Ising network of six spins with a mode that reaches three spins

With Pauli matrices X, Y, Z, and no cut-off on the quanta, whose energy is the unit,
H = h + a†a + gV(a + a†), g = 0.4,
h = 0.5(X₁ + X₂ + X₃ + X₄ + X₅ + X₆) + Z₁Z₂ + Z₂Z₃ + Z₂Z₄ + Z₃Z₄ + Z₃Z₅ + Z₃Z₆ + Z₄Z₅ + Z₄Z₆,
V = X₁ + X₂ + X₄.
Enclose the lowest energy E.

Bounds are rounded outwards (lower ones down, upper ones up). Gaps come from the printed numbers.

h has the lowest level −6.421. With |A|² = A†A, dropping |a + gV|² leaves h − 0.16V² ≥ −7.121, where
V² = 3 + 2(X₁X₂ + X₁X₄ + X₂X₄).
The bound ignores the commutators
C = [h, V] = 2i(Y₁Z₂ + Z₁Y₂ + Y₂Z₃ + Y₂Z₄ + Z₂Y₄ + Z₃Y₄ + Y₄Z₅ + Y₄Z₆),
D = [V, C] = 8(Y₁Y₂ − Z₁Z₂ + Y₂Y₄ − Z₂Z₄) − 4(Z₂Z₃ + Z₃Z₄ + Z₄Z₅ + Z₄Z₆),
C†C = 32 + 8(X₁X₂ + Z₁Z₃ + Y₁Y₄ + Z₁Z₄ + Z₂Z₃ + X₂X₄ + Y₂Y₄ + Z₂Z₅ + Z₂Z₆ + Z₃Z₄ + Z₃Z₅ + Z₃Z₆ + Z₅Z₆) + 8(Y₁Z₂Z₃Y₄ + Z₁Y₂Z₃Y₄ + Y₁Z₂Y₄Z₅ + Z₁Y₂Y₄Z₅ + Y₁Z₂Y₄Z₆ + Z₁Y₂Y₄Z₆ + Y₂Z₃Y₄Z₅ + Y₂Z₃Y₄Z₆).

Eigenstates have ⟨[H, Va]⟩ = ⟨(C − V)a − gV²⟩ = 0. Adding cg times this and its adjoint turns the square into |a + g(1 − c)V − gcC|², and leaves h − g²[(1 + c²)V² − c(1 − c)D + c²C†C]. Its lowest level, a lower bound on E for any c, is at least −6.974 at c = 0.05, −6.895 at 0.1, −6.883 at 0.15, −6.937 at 0.2 and −7.057 at 0.25 (near the best of eleven values tried, 30 ms in all). For c = 0.15 the operator is
h − 0.1636V² + 0.0204D − 0.0036C†C = −0.606 + 0.5(X₁ + X₂ + X₃ + X₄ + X₅ + X₆) − 0.356(X₁X₂ + X₂X₄) + 0.1632Y₁Y₂ + 0.8368(Z₁Z₂ + Z₂Z₄) − 0.0288(Z₁Z₃ + Y₁Y₄ + Z₁Z₄ + Z₂Z₅ + Z₂Z₆ + Z₅Z₆) − 0.3272X₁X₄ + 0.8896(Z₂Z₃ + Z₃Z₄) + 0.1344Y₂Y₄ + 0.9712(Z₃Z₅ + Z₃Z₆) + 0.9184(Z₄Z₅ + Z₄Z₆) − 0.0288(Y₁Z₂Z₃Y₄ + Z₁Y₂Z₃Y₄ + Y₁Z₂Y₄Z₅ + Z₁Y₂Y₄Z₅ + Y₁Z₂Y₄Z₆ + Z₁Y₂Y₄Z₆ + Y₂Z₃Y₄Z₅ + Y₂Z₃Y₄Z₆).

The adiabatic bound works with the coordinate q = (a + a†)/2 instead. The zero-point energy of an oscillator of frequency κ gives a†a ≥ (1 − κ²)q² − (1 − κ)/2, and what is left can be minimized at each q. The lowest level of h + 0.8qV is concave in q, so it lies above its chords, and its slope is at most 2.4 in size. At q = −1.4, −1.2, …, 1.4 it is at least −6.545, −6.386, −6.273, −6.207, −6.189, −6.219, −6.297, −6.422, −6.591, −6.803, −7.053, −7.337, −7.652, −7.992, −8.355. With κ = 0.3 the worst piece is −6.077 − 1.575q + 0.91q² − 0.35, at q ≈ 0.865, so E ≥ −7.109. A finer and wider grid gives −7.105 at κ = 0.35, and a coherent state at q = 0.7 gives E ≤ −6.700.

Ritz gives −6.651 with 1 quantum, −6.740 with 2, −6.7849 with 4 and −6.7884617 with 8. From below, E ≥ x if every 64×64 pivot Fₙ = h + n − x − (n + 1)g²VFₙ₊₁⁻¹V is positive, where a completed square shows Fₙ ≥ n/2 for large n. With that and Ritz at 19 quanta, E is in [−6.7884647, −6.7884646] (0.1 s). Relative to the shift from h's level (≈ 0.367) the gaps are 91% (square), 26% (commutator) and 86% (adiabatic).

uncertified means | h | V² | D | C†C
lowest level at c = 0 | −6.31 | 5.08 | 22.62 | 51.99
at c = 0.15 | −6.25 | 5.29 | 20.72 | 51.80
Ritz state, with ⟨a†a⟩ ≈ 0.48 | −6.17 | 5.28 | 19.52 | 51.89

As g varies, with the lower bounds on the left:
g | square | commutator (c) | adiabatic (κ) | E | coherent state
0.1 | −6.459 | −6.443 (0.15) | −6.526 (0.88) | [−6.437, −6.436] | −6.430
0.2 | −6.576 | −6.512 (0.15) | −6.660 (0.75) | [−6.487, −6.486] | −6.460
0.3 | −6.788 | −6.645 (0.15) | −6.838 (0.55) | [−6.590, −6.589] | −6.531
0.4 | −7.121 | −6.883 (0.15) | −7.105 (0.35) | [−6.789, −6.788] | −6.700
0.6 | −8.312 | −7.969 (0.1) | −8.298 (0.1) | [−7.870, −7.869] | −7.820
0.8 | −10.402 | −10.142 (0.05) | −10.544 (0.05) | [−10.072, −10.071] | −10.054